Is there a gap in a chain of 4 species with biased exchange?

Each site of an infinite chain has the states |0⟩, |1⟩, |2⟩, |3⟩, and H = Σhᵢ, where hᵢ acts on 2 consecutive sites as 3P₁ + 2P₂ + 3P₃ + P₄ + 2P₅ + (1/4)P₆, with orthogonal projectors on
P₁: |01⟩ − 3|10⟩
P₂: |02⟩ − 4|20⟩
P₃: |12⟩ − 3|21⟩
P₄: |13⟩ − 2|31⟩
P₅: |23⟩ − 2|32⟩
P₆: |33⟩
Bound Δ, the infimum of the positive spectrum over all finite defects and domain walls between zero-energy states.

All bounds are rounded outwards (lower ones down, upper ones up). The percentage width comes from the printed bounds, as does the factor after “at least”, which is rounded down.

The moves conserve the counts N(1), N(2) and N(3). Up to period 3, the repeating patterns on which no term acts are 0, 1, 2, 03 and 003.

Upper bounds. H maps a finite defect in such patterns only to other shapes and positions of it, and any positive level among these is at least Δ (z is the Bloch phase per step, tried at ±1). A search of hundreds of defects for low levels gave these examples:
- …000 1 000… only hops, in steps of 1. On it 10H = 30 − 9z − 9z⁻¹. At z = 1 this is 6/5.
- …000 2 000… only hops, in steps of 1. On it 17H = 34 − 8z − 8z⁻¹. At z = 1 this is 18/17.
- …111 3 111… only hops, in steps of 1. On it 5H = 5 − 2z − 2z⁻¹. At z = 1 this is 1/5.
- …000 1 0303… reaches more than 1000 shapes. Keeping 3, 10, 40, 200, 1000 of them, always adding the narrowest neighbour (widths up to 2, 5, 20, 100, 500), and minimizing ⟨H²⟩/⟨H⟩, which ignores zero modes, gives Δ ≤ 1.01, 0.101, 0.0224, 0.01541, 0.015071.

On 3 sites, h₁+h₂ splits the strings on which it acts into connected classes. Those with the lowest nonzero levels are:
013 031 103: [[5,−4,−9], [−4,8,0], [−9,0,27]]/10, characteristic polynomial x(50x² − 200x + 147), eigenvalues 0, (20 − √106)/10, (20 + √106)/10
033 (and 1 more with this spectrum): 1/4
113 131 311: [[1,−2,0], [−2,5,−2], [0,−2,4]]/5, eigenvalues 0, 3/5, 7/5
123 132 213 231 312 321: [[7,−8,−9,0,0,0], [−8,18,0,0,−4,0], [−9,0,29,−4,0,0], [0,0,−4,12,0,−8], [0,−4,0,0,11,−9], [0,0,0,−8,−9,43]]/10, eigenvalues 0, 0.723, 1.04, 2.20, 3.32, …
130 301 310: [[2,0,−4], [0,3,−9], [−4,−9,35]]/10, characteristic polynomial x(25x² − 100x + 21), eigenvalues 0, (10 − √79)/5, (10 + √79)/5
133 313 331: [[9,−8,0], [−8,20,−8], [0,−8,21]]/20, characteristic polynomial 400x³ − 1000x² + 661x − 93, eigenvalues 0.192, 0.804, 1.50
223 232 322: [[2,−4,0], [−4,10,−4], [0,−4,8]]/5, eigenvalues 0, 6/5, 14/5
230 302 320: [[34,0,−68], [0,10,−40], [−68,−40,296]]/85, characteristic polynomial x(85x² − 340x + 84), eigenvalues 0, 0.265, 3.74
233 323 332: [[13,−16,0], [−16,40,−16], [0,−16,37]]/20, characteristic polynomial 400x³ − 1800x² + 1969x − 322, eigenvalues 0.198, 1.41, 2.90
333: 1/2

Lower bounds. Let εₘ be the least nonzero level of m consecutive terms with open ends. Terms more than 1 apart commute, so their products are ≥ 0, and ‖h‖ ≤ 3. Squaring the block and adding its translates, as Knabe did, then gives Δ ≥ (mεₘ − 3)/(m − 1), which no length below makes positive. More flexibly, a semidefinite program makes Σᵢⱼhᵢhⱼ/(m − |i − j|) − γΣhᵢ/m + Y⊗1 − 1⊗Y ≥ 0 on the block, where Y acts on the excited states of m − 1 terms, within each class of strings that they connect. Over all translates Y cancels and only distant products are missing, so H² ≥ γH and Δ ≥ γ.
m | largest matrix | εₘ ≥ | in the class of | unknowns in Y | γ | seconds
2 | 6 | 0.1923 | 133 | 6 | none | 0.04
3 | 12 | 0.1235 | 1130 | 81 | 0.01453 | 0.3
4 | 30 | 0.0802 | 11130 | 851 | 0.015056 | 1
5 | 90 | 0.0583 | 111130 | 8479 | 0.015056 | 105

What mattered at m = 4. Each version of that inequality is limited by a worst block state (uncertified), whose products at distance 0, 1, … add up to about the best γ, in units of its energy. With Y = 0 it has 18, 40, 32, 10% of its energy on successive terms, whereas Y forces equal shares.
version | % of its energy in the leading parts of h | products by distance | γ
Y = 0 | P₅: 51, P₂: 49 | 2.000, −2.516, 0.015, 0.0004 | none
no products beyond distance 1 | P₅: 58, P₂: 42, the rest: <1 | 1.9980, −1.9954 | 0.00254
full | P₄: 75, P₁: 25 | 1.4962, −1.4811, ≈0, ≈0 | 0.015056

So 0.015056 ≤ Δ ≤ 0.015071, a width of 0.10% of the upper bound. The level ε₅ exceeds Δ by a factor of at least 3.8.